Six strictly correlated electrons in a row of three model atoms

On a continuous line, the density ρ is a sum of normalized peaks, with weights 3 for exp(−3|x|), 1 for exp(−2|x − 5|) and 2 for exp(−1.5|x − 9|). Pairs at distance d repel with w = 1/(d + 1). V is the least mean repulsion of any plan, a joint distribution of the six positions with density ρ.

Bounds on the repulsion are rounded outwards (lower ones down, upper ones up). Gaps come from the printed numbers.

Let N(x) be the mean number to the left of x. For falling, convex w, Seidl's plan is optimal (Colombo, De Pascale and Di Marino): draw t uniformly from (0, 1), and put the electrons where N(x) = t, t + 1, t + 2, t + 3, t + 4 and t + 5. It keeps the count in every interval as steady as whole numbers allow. Here the electrons' territories meet at x = −0.14, 0.14, 2.22, 6.52 and 9.00.

To bound its energy, cut t into K equal slices. Since w is convex, a pair's mean repulsion in a slice is at least w at its mean distance (Jensen), and at most the chord of w there, drawn across all distances that the positions' ranges allow (w at the least, if they are unbounded). For K = 5, with the chords from unrounded positions:
t | ranges of the positions | mean positions | repulsion ≥ | ≤
0 to 0.2 | −∞ to −0.67, −0.14 to −0.07, 0.14 to 0.21, 2.22 to 4.54, 6.52 to 7.93, 9.00 to 9.15 | −1.005, −0.104, 0.171, 4.046, 7.397, 9.072 | 3.739 | 4.167
0.2 to 0.4 | −0.67 to −0.44, −0.07 to −0.02, 0.21 to 0.31, 4.54 to 4.89, 7.93 to 8.39, 9.15 to 9.34 | −0.543, −0.048, 0.255, 4.732, 8.187, 9.240 | 4.013 | 4.042
0.4 to 0.6 | −0.44 to −0.31, −0.02 to 0.02, 0.31 to 0.44, 4.89 to 5.11, 8.39 to 8.66, 9.34 to 9.61 | −0.368, 0.000, 0.368, 4.997, 8.534, 9.467 | 4.061 | 4.083
0.6 to 0.8 | −0.31 to −0.21, 0.02 to 0.07, 0.44 to 0.67, 5.11 to 5.45, 8.66 to 8.85, 9.61 to 10.07 | −0.255, 0.048, 0.543, 5.258, 8.760, 9.816 | 3.962 | 3.991
0.8 to 1 | −0.21 to −0.14, 0.07 to 0.14, 0.67 to 2.22, 5.45 to 6.52, 8.85 to 9.00, 10.07 to ∞ | −0.171, 0.104, 0.997, 5.834, 8.929, 10.740 | 3.581 | 3.892

Averaging over the slices, with the last upper bound standing for V in gap/V:
K | V ≥ | V ≤ | gap/V | time
1 | 3.82 | 6.08 | 58% | 0.01 s
2 | 3.84 | 4.50 | 17% | 0.02 s
5 | 3.8712 | 4.0350 | 4.2% | 0.04 s
20 | 3.8834 | 3.9050 | 0.56% | 0.2 s
100 | 3.88540 | 3.88767 | 0.058% | 0.8 s
500 | 3.885606 | 3.885877 | 0.0070% | 4 s

The dual certificate is the Kantorovich potential u, whose slope at x is the leftward force from the other electrons when one is at x. With u(−∞) = 0, uncertified and from unrounded positions:
x | ρ | N(x) | the others | u′ | u
−1 | 0.22 | 0.075 | −0.1, 0.2, 4.0, 7.3, 9.1 | 0.54 | 1.43
0 | 4.5 | 1.500 | −0.4, 0.4, 5.0, 8.5, 9.5 | 0.05 | 2.13
1 | 0.22 | 2.925 | −0.2, 0.1, 5.9, 8.9, 10.7 | −0.44 | 1.53
2 | 0.014 | 2.998 | −0.1, 0.1, 6.5, 9.0, 13.0 | −0.17 | 1.24
3 | 0.019 | 3.009 | −1.7, −0.1, 0.1, 6.6, 9.0 | −0.09 | 1.11
4 | 0.14 | 3.068 | −1.0, −0.1, 0.2, 7.3, 9.0 | −0.03 | 1.06
5 | 1.0 | 3.502 | −0.4, 0.0, 0.4, 8.5, 9.5 | −0.002 | 1.05
6 | 0.15 | 3.943 | −0.2, 0.1, 1.1, 9.0, 10.9 | 0.02 | 1.06
7 | 0.093 | 4.041 | −1.2, −0.1, 0.1, 3.7, 9.0 | 0.01 | 1.07
8 | 0.34 | 4.222 | −0.6, −0.1, 0.2, 4.6, 9.2 | 0.13 | 1.13
9 | 1.5 | 5.000 | −0.1, 0.1, 2.2, 6.5, 14.8 | −0.10 | 1.28
10 | 0.33 | 5.777 | −0.2, 0.1, 0.6, 5.4, 8.8 | −0.27 | 0.99
11 | 0.075 | 5.950 | −0.2, 0.1, 1.1, 6.0, 9.0 | −0.16 | 0.78
12 | 0.017 | 5.989 | −0.1, 0.1, 1.6, 6.4, 9.0 | −0.10 | 0.65

Moving the peaks, with their shapes fixed (K = 200):
centres | V ≥ | V ≤
0, 2.5, 4.5 | 5.05392 | 5.05489
0, 3.75, 6.75 | 4.30796 | 4.30884
0, 7.5, 13.5 | 3.4260 | 3.4272
0, 10, 18 | 3.1806 | 3.1819